A particle on a graph of six sites and nine bonds with one lead

A particle hops with amplitude −1 along the bonds 1–2, 2–3, 2–4, 2–5, 2–6, 3–6, 4–5, 4–6, 5–6, and along semi-infinite chains: one at site 3. The graph's sites have energies ε, and the chains' sites 0. Is the bottom of the spectrum, E₀, a bound state below the band edge −2?
  (a) ε = (3, 1, 1, 3, 0, 0)
  (b) ε = (1, 2, 1, 3, 1, 3)
  (c) ε = (−1, 1, −1, 1, 1, 0)
  (d) ε = (1, 1, 0, 0, 0, 1)

Bounds are rounded outwards (lower ones down, upper ones up). Percentages come from the rounded numbers as printed.

(a) No hopping is positive, so for any positive ψ, H minus the ratios Hψ/ψ is a sum of squares. The least ratio is therefore a lower bound, even if ψ is not normalizable. Let ψ change by a factor x with each step out along a chain, where the ratio is then −x − 1/x. With x = 4/9 and ψ = (4, 22, 15, 13, 23, 27), Hψ on the graph is
  12 − 22 = −10, 22 − 4 − 15 − 13 − 23 − 27 = −60, 15 − 22 − 27 − 20/3 = −122/3, 39 − 22 − 23 − 27 = −33, −22 − 13 − 27 = −62, −22 − 15 − 13 − 23 = −73
The least ratio is −30/11 there and −97/36 outside, so E₀ ≥ −30/11 ≥ −2.7273.

For an upper bound, take x = 4/9 and ψ = (1, 6, 4, 3, 6, 7). A chain at site i has the amplitudes ψᵢx, ψᵢx², …, which add ψᵢ²x²/(1 − x²) to the squared norm and −2ψᵢ²x/(1 − x²) to the energy. Over the chains Σψᵢ² = 16, so ⟨H⟩ = [−2(6 + 24 + 18 + 36 + 42 + 28 + 18 + 21 + 42) + 3 + 36 + 16 + 27 − 16·(72/65)]/[147 + 16·(16/65)] ≤ −2.6880. As that is below −2, the particle binds.

Hence −2.7273 ≤ E₀ ≤ −2.6880, a gap of 5.7% of the trial state's binding energy (2.688 − 2 = 0.688). Numerically (uncertified) E₀ ≈ −2.6937, so the lower bound has 85% of the slack.

(b) With x = 1 and ψ = (1, 3, 3, 2, 3, 3), Hψ is
  1 − 3 = −2, 6 − 1 − 3 − 2 − 3 − 3 = −6, 3 − 3 − 3 − 3 = −6, 6 − 3 − 3 − 3 = −3, 3 − 3 − 2 − 3 = −5, 9 − 3 − 3 − 2 − 3 = −2
The least ratio is −2 there and −2 outside, so E₀ ≥ −2. So nothing binds below the band. Long waves on a chain approach −2, so E₀ = −2.

(c) With x = 4/11 and ψ = (9, 18, 21, 12, 12, 20), Hψ is
  −9 − 18 = −27, 18 − 9 − 21 − 12 − 12 − 20 = −56, −21 − 18 − 20 − 84/11 = −733/11, 12 − 18 − 12 − 20 = −38, 12 − 18 − 12 − 20 = −38, −18 − 21 − 12 − 12 = −63
The least ratio is −733/231 there and −137/44 outside, so E₀ ≥ −733/231 ≥ −3.1732.

For an upper bound, take x = 1/3 and ψ = (3, 6, 7, 4, 4, 7). Over the chains Σψᵢ² = 49, so ⟨H⟩ = [−2(18 + 42 + 24 + 24 + 42 + 49 + 16 + 28 + 28) − 9 + 36 − 49 + 16 + 16 − 49·(3/4)]/[175 + 49·(1/8)] = −650/207 ≤ −3.1400. As that is below −2, the particle binds.

Hence −3.1732 ≤ E₀ ≤ −3.1400, a gap of 2.9% of the trial state's binding energy (3.14 − 2 = 1.14). Numerically E₀ ≈ −3.1431, so the lower bound has 91% of the slack.

(d) With x = 2/5 and ψ = (4, 16, 12, 16, 16, 15), Hψ is
  4 − 16 = −12, 16 − 4 − 12 − 16 − 16 − 15 = −47, −16 − 15 − 24/5 = −179/5, −16 − 16 − 15 = −47, −16 − 16 − 15 = −47, 15 − 16 − 12 − 16 − 16 = −45
The least ratio is −3 there and −29/10 outside, so E₀ ≥ −3.

For an upper bound, take x = 2/5 and ψ = (1, 4, 3, 4, 4, 4). Over the chains Σψᵢ² = 9, so ⟨H⟩ = [−2(4 + 12 + 16 + 16 + 16 + 12 + 16 + 16 + 16) + 1 + 16 + 16 − 9·(20/21)]/[74 + 9·(4/21)] = −313/106 ≤ −2.9528. As that is below −2, the particle binds.

Hence −3 ≤ E₀ ≤ −2.9528, a gap of 5.0% of the trial state's binding energy (2.9528 − 2 = 0.9528). Numerically E₀ ≈ −2.9552, so the lower bound has 95% of the slack.